Cutting two tetrahedra that share a corner into fragments: lower bounds in the Hubbard model

The seven sites have one orbital each, and the 12 bonds are 1–2–3–4, 5–6–7, 1–3, 1–4, 1–5, 1–6, 1–7, 2–4 and 5–7. The Hamiltonian is H = −t Σ hᵢⱼ + U Σ nᵢ↑nᵢ↓, where hᵢⱼ = Σσ (c†ᵢσ cⱼσ + h.c.) hops along a bond. Here t = 1 and U = 2, so energies are in units of t.

We bound E₀, the lowest energy of this finite lattice model with eight electrons, using interacting pieces of at most four sites.

Bounds are rounded outwards (lower ones down, upper ones up), unless marked “about”. Gaps and percentages come from the printed numbers.

From above, the best determinant found, which breaks spin symmetry with |n↑ − n↓| up to 0.72, gives −4.022 and a Lanczos vector of spin 0 over 1225 determinants gives E₀ ≤ −4.111, with a hopping energy of −7.07. For a lower bound, put xᵢ = nᵢ − 1 and qᵢ = xᵢ²/2. Since Σxᵢ = 1, the on-site terms equal 2Σqᵢ + 1, and any multiple μ(Σxᵢ − 1) can be subtracted. If H is cut into pieces, E₀ is at least the sum of their lowest eigenvalues, each taken over all electron numbers N and spins S (Anderson's bound).

Start with the connected triples. Each term is shared equally among those of the 17 pieces that contain it. Here μ = 1.2, which leaves a constant of 2.2. Like pieces share a row.

piece | how many | N, S | energy ≥
−0.2(h₁₂ + h₁₃) − 0.5h₂₃ + (2/15)q₁ + (1/3)(q₂ + q₃) − 0.08x₁ − 0.2(x₂ + x₃) | 6 | 3, 1/2 | −0.947
−0.2(h₁₂ + h₁₅) + (2/15)q₁ + (1/3)(q₂ + q₅) − 0.08x₁ − 0.2(x₂ + x₅) | 9 | 4, 0 | −0.538
−0.5(h₂₃ + h₂₄ + h₃₄) + (1/3)(q₂ + q₃ + q₄) − 0.2(x₂ + x₃ + x₄) | 2 | 2, 0 | −1.531

So E₀ ≥ 2.2 − 6×0.947 − 9×0.538 − 2×1.531 = −11.386. The pieces' ground states disagree: ⟨h₁₂⟩ is 0.44 in {1, 2, 3} but 1.39 in {1, 2, 7} (the symmetry-averaged trial state has 0.77), and ⟨q₁⟩ is 0.055 in {1, 2, 3} but 0.225 in {1, 4, 7} (the trial state has 0.237). Moving a little of a term to the piece where it contributes the higher energy raises the sum.

The next table tunes the shares, then adds a free-electron piece that spans the whole graph (its minimum is −Σ|one-electron levels|), and then lets overlapping pieces trade terms Sᵢ·Sⱼ, xᵢxⱼ and longer hops that cancel in the sum. Each entry has its own tuned μ.

pieces | how many | sites in each | equal | tuned | free piece | trades | gap/hopping energy | seconds
bonds | 12 | 2 | −16.981 | −16.977 | −4.936 | −4.936 | 12% | 0.2
connected triples | 17 | 3 | −11.363 | −6.955 | −4.727 | −4.727 | 8.7% | 0.6
triangles | 8 | 3 | −7.413 | −6.955 | −4.727 | −4.727 | 8.7% | 0.3
connected sets of four | 20 | 4 | −9.435 | −4.185 | −4.185 | −4.177 | 0.93% | 0.6
fused triangles (joined in pairs where they share a bond) | 2 | 4 | −4.185 | −4.185 | −4.185 | −4.185 | 1.0% | 0.2

For the connected sets of four, the three steps remove 99%, 0% and 0.2% of the equal shares' gap. Without the free piece, the tuned bonds do worse than simply dropping U, which gives about −7.29.

Here is a whole certificate on the connected sets of four, with the shares from the column “trades” rounded. Here μ = 1.24, which leaves a constant of 2.24. Copies are images under the symmetries of H. A piece's slack is its mean in the symmetry-averaged trial state less its bound.

piece | copies | N, S | energy ≥ | slack
−0.87(h₁₂ + h₁₃ + h₁₄) − 0.97(h₂₃ + h₂₄ + h₃₄) + 0.82q₁ + 1.52(q₂ + q₃ + q₄) − 0.75x₁ − 1.09(x₂ + x₃ + x₄) + 0.09(x₁x₂ + x₁x₃ + x₁x₄) + 0.03(x₂x₃ + x₂x₄ + x₃x₄) + 0.21(S₁·S₂ + S₁·S₃ + S₁·S₄) + 0.03(S₂·S₃ + S₂·S₄ + S₃·S₄) | 2 | 4, 0 | −3.023 | 0.022
−0.01(h₁₂ + h₁₃ + h₂₃) − 0.02h₁₅ + 0.02q₁ + 0.04(q₂ + q₃) + 0.08q₅ + 0.02x₁ − 0.01(x₂ + x₃) − 0.03x₅ − 0.01(x₁x₂ + x₁x₃ + x₁x₅ + x₂x₃) − 0.02(S₁·S₂ + S₁·S₃) − 0.03S₁·S₅ − 0.01S₂·S₃ | 18 | 4, 1 | −0.024 | 0.006
−0.01(h₁₂ + h₁₃ + h₁₄ + h₁₅ + h₁₆ + h₁₇) − 0.1x₁ | 1 | free | −0.112 | 0.089

So E₀ ≥ 2.24 − 2×3.023 − 18×0.024 − 0.112 = −4.350. The slacks of all copies add up to 0.241, which is this certificate's gap up to rounding, and 45% of that lies in the piece on {1, 2, 3, 5} and its images. The best entry in the table of all the cuts gives −4.177 ≤ E₀ ≤ −4.111.